A sum of squares for free fermions on an open ladder of three rungs

The c are fermion operators, and n = c†c. There are N particles. Enclose the lowest eigenvalue E₀ of
  (a) H = 2n₃ + 2n₄ − (c†₁c₂ + c†₁c₃ + c†₂c₄ + c†₃c₄ + c†₃c₅ + c†₄c₆ + c†₅c₆ + h.c.); N = 2
  (b) H = −(3c†₁c₂ + c†₁c₃ + c†₂c₄ + 3c†₃c₄ + c†₃c₅ + c†₄c₆ + 3c†₅c₆ + h.c.); N = 2

Bounds are rounded outwards (lower ones down, upper ones up). Unless stated otherwise, percentages come from the rounded numbers as printed.

(a) The aim is to write the energy as a constant plus squares A†A, whose means cannot be negative. H is unchanged by complex conjugation and the site permutations (1 5)(2 6) and (1 2)(3 4)(5 6). Average the ground state over the group that these generate, and write ≃ between operators that then have equal means. Then H ≃ 4n₃ − 4c†₁c₂ − 8c†₁c₃ − 2c†₃c₄. Take
  A₁ = 2c₁ + 2c₂ − 10c₃ + 2c₄ + 6c₅ − 3c₆
    A₁†A₁ = 4n₁ + 4n₂ + 100n₃ + 4n₄ + 36n₅ + 9n₆ + (4c†₁c₂ − 20c†₁c₃ + 4c†₁c₄ + 12c†₁c₅ − 6c†₁c₆ − 20c†₂c₃ + 4c†₂c₄ + 12c†₂c₅ − 6c†₂c₆ − 20c†₃c₄ − 60c†₃c₅ + 30c†₃c₆ + 12c†₄c₅ − 6c†₄c₆ − 18c†₅c₆ + h.c.) ≃ 53n₁ + 104n₃ − 28c†₁c₂ − 164c†₁c₃ + 52c†₁c₄ + 12c†₁c₅ + 12c†₁c₆ − 40c†₃c₄
  A₂ = 6c†₁ + 6c†₂ + 2c†₃ + 2c†₄ + c†₆
    A₂†A₂ = 81 − 36n₁ − 36n₂ − 4n₃ − 4n₄ − n₆ − (36c†₁c₂ + 12c†₁c₃ + 12c†₁c₄ + 6c†₁c₆ + 12c†₂c₃ + 12c†₂c₄ + 6c†₂c₆ + 4c†₃c₄ + 2c†₃c₆ + 2c†₄c₆ + h.c.) ≃ 81 − 73n₁ − 8n₃ − 72c†₁c₂ − 52c†₁c₃ − 52c†₁c₄ − 12c†₁c₅ − 12c†₁c₆ − 8c†₃c₄
  (Σn − 2) ≃ −2 + 4n₁ + 2n₃, whose mean is 0
Let W = 3A₁†A₁ + 3A₂†A₂ + 15(Σn − 2), and compare it with the energy term by term:
operator | coefficient in W | in 80H
c†₁c₂ | 3·(−28) + 3·(−72) = −300 | −320
c†₁c₃ | 3·(−164) + 3·(−52) = −648 | −640
c†₃c₄ | 3·(−40) + 3·(−8) = −144 | −160
n₃ | 3·104 + 3·(−8) + 15·2 = 318 | 320
n₁ | 3·53 + 3·(−73) + 15·4 = 0 | 0
c†₁c₄ | 3·52 + 3·(−52) = 0 | 0
c†₁c₅ | 3·12 + 3·(−12) = 0 | 0
c†₁c₆ | 3·12 + 3·(−12) = 0 | 0
1 | 3·81 + 15·(−2) = 213 | 0
So 80H ≃ W − 213 + 2n₃ − 20c†₁c₂ + 8c†₁c₃ − 16c†₃c₄. As ⟨W⟩ ≥ 0 and products of n's have means in [0, 1] and the other terms in [−½, ½], E₀ ≥ (−213 − 10 − 4 − 8)/80 = −47/16 = −2.9375.

For an upper bound, take the state (unnormalized; a ket lists its sites' occupations, and its own creation operators stand in the order of those sites):
  |101000⟩ + |100100⟩ + 3|100010⟩ + 3|100001⟩ + |011000⟩ + |010100⟩ + 3|010010⟩ + 3|010001⟩ + |001010⟩ + |001001⟩ + |000110⟩ + |000101⟩ on sites 1, 2, 3, 4, 5 and 6, with ⟨c†₁c₂⟩ = ⟨c†₅c₆⟩ = 5/11, ⟨c†₁c₃⟩ = ⟨c†₂c₄⟩ = ⟨c†₃c₅⟩ = ⟨c†₄c₆⟩ = 3/22, ⟨c†₃c₄⟩ = ⟨n₃⟩ = ⟨n₄⟩ = 1/11
This gives −4·(5/11) − 8·(3/22) − 2·(1/11) = −34/11 from the hopping and 4·(1/11) = 4/11 from the site terms. So ⟨H⟩ = −30/11 ≤ −2.7272.

Hence −2.9375 ≤ E₀ ≤ −2.7272, a gap of 6.8% of the energy that the trial state gains by hopping (3.091). Numerically (uncertified) E₀ ≈ −2.7321, so the lower bound has 98% of the slack. Of the unrounded lower bound's slack in the ground state, in shares rounded to add up, the squares in turn hold 9%, 13%, and the leftover terms 78%.

(b) Average as before. Then H ≃ −12c†₁c₂ − 8c†₁c₃ − 6c†₃c₄. Take
  A₁ = 9c₃ − 9c₄ − 4c₅ + 4c₆
    A₁†A₁ = 81n₃ + 81n₄ + 16n₅ + 16n₆ − (81c†₃c₄ + 36c†₃c₅ − 36c†₃c₆ − 36c†₄c₅ + 36c†₄c₆ + 16c†₅c₆ + h.c.) ≃ 32n₁ + 162n₃ − 32c†₁c₂ − 144c†₁c₃ + 144c†₁c₄ − 162c†₃c₄
  A₂ = c₅ − c₆
    A₂†A₂ = n₅ + n₆ − (c†₅c₆ + h.c.) ≃ 2n₁ − 2c†₁c₂
  A₃ = 4c†₁ + 4c†₂ + 3c†₃ + 3c†₄
    A₃†A₃ = 50 − 16n₁ − 16n₂ − 9n₃ − 9n₄ − (16c†₁c₂ + 12c†₁c₃ + 12c†₁c₄ + 12c†₂c₃ + 12c†₂c₄ + 9c†₃c₄ + h.c.) ≃ 50 − 32n₁ − 18n₃ − 32c†₁c₂ − 48c†₁c₃ − 48c†₁c₄ − 18c†₃c₄
  (Σn − 2) ≃ −2 + 4n₁ + 2n₃, whose mean is 0
Let W = A₁†A₁ + 140A₂†A₂ + 3A₃†A₃ − 54(Σn − 2):
operator | in W | in 36H
c†₁c₂ | −32 + 140·(−2) + 3·(−32) = −408 | −432
c†₁c₃ | −144 + 3·(−48) = −288 | −288
c†₃c₄ | −162 + 3·(−18) = −216 | −216
n₃ | 162 + 3·(−18) − 54·2 = 0 | 0
c†₁c₄ | 144 + 3·(−48) = 0 | 0
n₁ | 32 + 140·2 + 3·(−32) − 54·4 = 0 | 0
1 | 3·50 − 54·(−2) = 258 | 0
So 36H ≃ W − 258 − 24c†₁c₂. Thus E₀ ≥ (−258 − 12)/36 = −15/2 = −7.5.

For an upper bound, take the state:
  2|101000⟩ + 2|100100⟩ + 3|100010⟩ + 3|100001⟩ + 2|011000⟩ + 2|010100⟩ + 3|010010⟩ + 3|010001⟩ + 2|001010⟩ + 2|001001⟩ + 2|000110⟩ + 2|000101⟩ on sites 1, 2, 3, 4, 5 and 6, with ⟨c†₁c₂⟩ = ⟨c†₅c₆⟩ = 13/34, ⟨c†₁c₃⟩ = ⟨c†₂c₄⟩ = ⟨c†₃c₅⟩ = ⟨c†₄c₆⟩ = 3/17, ⟨c†₃c₄⟩ = 4/17
This gives −12·(13/34) − 8·(3/17) − 6·(4/17) = −126/17 from the hopping. So ⟨H⟩ = −126/17 ≤ −7.4117.

Hence −7.5 ≤ E₀ ≤ −7.4117, a gap of 1.2% of the energy that the trial state gains by hopping (7.412). Numerically E₀ ≈ −7.4142, so the lower bound has 97% of the slack. The squares hold 0%, 0%, 3%, and the leftover terms 97%.